Ground-state bootstrap of a loop of three Josephson junctions

Superconducting islands 1 and 2 and the ground, 0, are joined by the junctions 1–0 (area 2, two pairs at a time), 1–2 (area 0.75) and 2–0. A junction of the default area, 1, has capacitance C and Josephson energy 4, in units of e²/2C. A further capacitance C joins 1–2. H = 4nᵀc⁻¹n + V, where c is the capacitance matrix in units of C, nⱼ = −i ∂/∂φⱼ counts Cooper pairs, with no cut-off, and
  V = −4 cos φ₂ − 8 cos 2φ₁ − 3 cos(φ₁ − φ₂).
Bound the ground energy E₀ on both sides.

Bounds, including derived ones, are rounded outwards (lower ones down, upper ones up). Gaps and growth factors come from the printed numbers.

Here c = [3.75, −1.75; −1.75, 2.75], so the charging energy is (44n₁² + 56n₁n₂ + 60n₂²)/29. The ground state is invariant under (φ₁, φ₂) → (−φ₁, −φ₂). For an angle θ, write i[H, θ] = 2κm with [θ, m] = i, and V′ = i[m, V]. The stationarity of m sin tθ is the recursion 2κt⟨m cos tθ m⟩ = ⟨V′ sin tθ⟩ − ½κt³⟨cos tθ⟩. For instance, at t = 1:
  θ = 2φ₁: κ = 176/29, m = (11n₁ + 7n₂)/22, V′ = (14 sin φ₂ + 88 sin 2φ₁ + 6 sin(φ₁ − φ₂))/11
    ⟨m cos θ m⟩ = (1276 − 968⟨cos 2φ₁⟩ + 87⟨cos(φ₁ + φ₂)⟩ − 203⟨cos(2φ₁ + φ₂)⟩ + 203⟨cos(2φ₁ − φ₂)⟩ − 1276⟨cos 4φ₁⟩ − 87⟨cos(3φ₁ − φ₂)⟩)/3872
  θ = φ₁ − φ₂: κ = 48/29, m = (n₁ − 2n₂)/3, V′ = (−8 sin φ₂ + 16 sin 2φ₁ + 9 sin(φ₁ − φ₂))/3
    ⟨m cos θ m⟩ = (261 + 232⟨cos φ₁⟩ + 464⟨cos(φ₁ + φ₂)⟩ − 144⟨cos(φ₁ − φ₂)⟩ − 232⟨cos(φ₁ − 2φ₂)⟩ − 464⟨cos(3φ₁ − φ₂)⟩ − 261⟨cos(2φ₁ − 2φ₂)⟩)/576
  θ = φ₂: κ = 60/29, m = (7n₁ + 15n₂)/15, V′ = (60 sin φ₂ + 112 sin 2φ₁ − 24 sin(φ₁ − φ₂))/15
    ⟨m cos θ m⟩ = (435 + 174⟨cos φ₁⟩ − 225⟨cos φ₂⟩ − 435⟨cos 2φ₂⟩ − 812⟨cos(2φ₁ + φ₂)⟩ + 812⟨cos(2φ₁ − φ₂)⟩ − 174⟨cos(φ₁ − 2φ₂)⟩)/900

For a real periodic F, H is the local energy ε = (H exp F)/exp F plus a positive form in the operators ∂ⱼ − ∂ⱼF. Take
  F = 0.6 cos φ₂ + 0.6 cos 2φ₁ + 0.8 cos(φ₁ − φ₂)
  ∂₁F = −1.2 sin 2φ₁ − 0.8 sin(φ₁ − φ₂)
  ∂₂F = −0.6 sin φ₂ + 0.8 sin(φ₁ − φ₂)
  ε = (−1446 − 384 cos φ₁ − 2000 cos φ₂ − 3160 cos 2φ₁ − 384 cos(φ₁ + φ₂) − 1215 cos(φ₁ − φ₂) + 270 cos 2φ₂ + 504 cos(2φ₁ + φ₂) − 504 cos(2φ₁ − φ₂) + 384 cos(φ₁ − 2φ₂) + 792 cos 4φ₁ + 384 cos(3φ₁ − φ₂) + 384 cos(2φ₁ − 2φ₂))/725
A sum of squares proves ε ≥ −9.02, so E₀ ≥ −9.02. With more harmonics,
  F = 0.6 cos φ₂ + 0.87 cos 2φ₁ + 0.9 cos(φ₁ − φ₂) − 0.02 cos(2φ₁ + φ₂) − 0.07 cos(2φ₁ − φ₂) − 0.04 cos 4φ₁
  ε = (−488919 − 66240 cos φ₁ − 343276 cos φ₂ − 325352 cos 2φ₁ − 125280 cos(φ₁ + φ₂) − 219000 cos(φ₁ − φ₂) + 53188 cos 2φ₂ + 108000 cos(2φ₁ + φ₂) − 191416 cos(2φ₁ − φ₂) + 86400 cos(φ₁ − 2φ₂) + 193048 cos 4φ₁ + 11520 cos(3φ₁ + φ₂) + 125280 cos(3φ₁ − φ₂) − 6960 cos(2φ₁ + 2φ₂) + 96360 cos(2φ₁ − 2φ₂) − 33624 cos(4φ₁ + φ₂) − 23100 cos(4φ₁ − φ₂) − 20160 cos(3φ₁ − 2φ₂) − 61248 cos 6φ₁ − 11520 cos(5φ₁ − φ₂) + 348 cos(4φ₁ + 2φ₂) + 1519 cos(4φ₁ − 2φ₂) + 1856 cos(6φ₁ + φ₂) + 3360 cos(6φ₁ − φ₂) + 2816 cos 8φ₁)/145000
Now ε ≥ −8.59, so E₀ ≥ −8.59.

At level L, an operator O combines products of up to L of V's exponentials, and of up to L − 1 with one nⱼ. Every state has ⟨O†O⟩ ≥ 0, and the ground state is stationary and has ⟨O†[H, O]⟩ ≥ 0 too. The least and greatest ⟨H⟩ that they allow bound E₀, by exactly checked semidefinite duals. The gap is from the lower bound to the best trial energy, relative to the zero-point energy, E₀ − min V ≈ 6.82.

L | operators | lower, from ⟨O†O⟩ alone | lower | upper | gap | seconds
1 | 9 | −9.02 | −8.83 | none | 0.095 | 0.08
2 | 39 | −8.196 | −8.1873 | −3.06 | 4.0×10⁻⁴ | 0.7
3 | 103 | −8.1860 | −8.184659 | −3.71 | 1.1×10⁻⁵ | 17

Trial states give E₀ ≤ −7.72 (a product state) and E₀ ≤ −8.184584 (all |nⱼ| ≤ 15). With constraints left out at level 2:

restriction | lower | distance from the best trial energy grows by
no exponential multiplies an nⱼ | −8.242 | ×21
only multiples of one term's angle | −8.211 | ×9.7
⟨O†[H, O]⟩ ≥ 0 only at level 1, stationarity kept | −8.1945 | ×3.7
no new operator uses 2φ₁ | −8.248 | ×23
no new operator uses φ₂ | −8.220 | ×13

The constraints bound other means too. The last two columns are uncertified.

mean of | certified at level 2, with ⟨H⟩ ≤ the trial energy | an optimum of ⟨O†O⟩ ≥ 0 at level 1 | product state
cos 2φ₁ | [0.6979, 0.7002] | 0.71 | 0.70
cos(φ₁ − φ₂) | [0.8195, 0.8230] | 0.82 | 0.73
cos φ₂ | [0.8099, 0.8128] | 0.81 | 0.80
n₁² | [1.603, 1.620] | 1.19 | 1.41
n₁n₂ | [−0.4000, −0.3931] | −0.32 | 0 within 10⁻⁴
n₂² | [0.6922, 0.7010] | 0.57 | 0.57

O = 0.5 sin φ₂ − sin(φ₁ − φ₂) has zero mean, ⟨O[H, O]⟩ ≤ 2.356 and ⟨O²⟩ ≥ 0.55, so E₁ − E₀ ≤ 4.284 (diagonalization gives 4.031). Second-order perturbation theory gives −11.86, which is provably too low. The harmonic approximation min V + ½Σω, with min V ≈ −15 and ω ≈ 4.49, 10.17, gives −7.67, which is provably too high.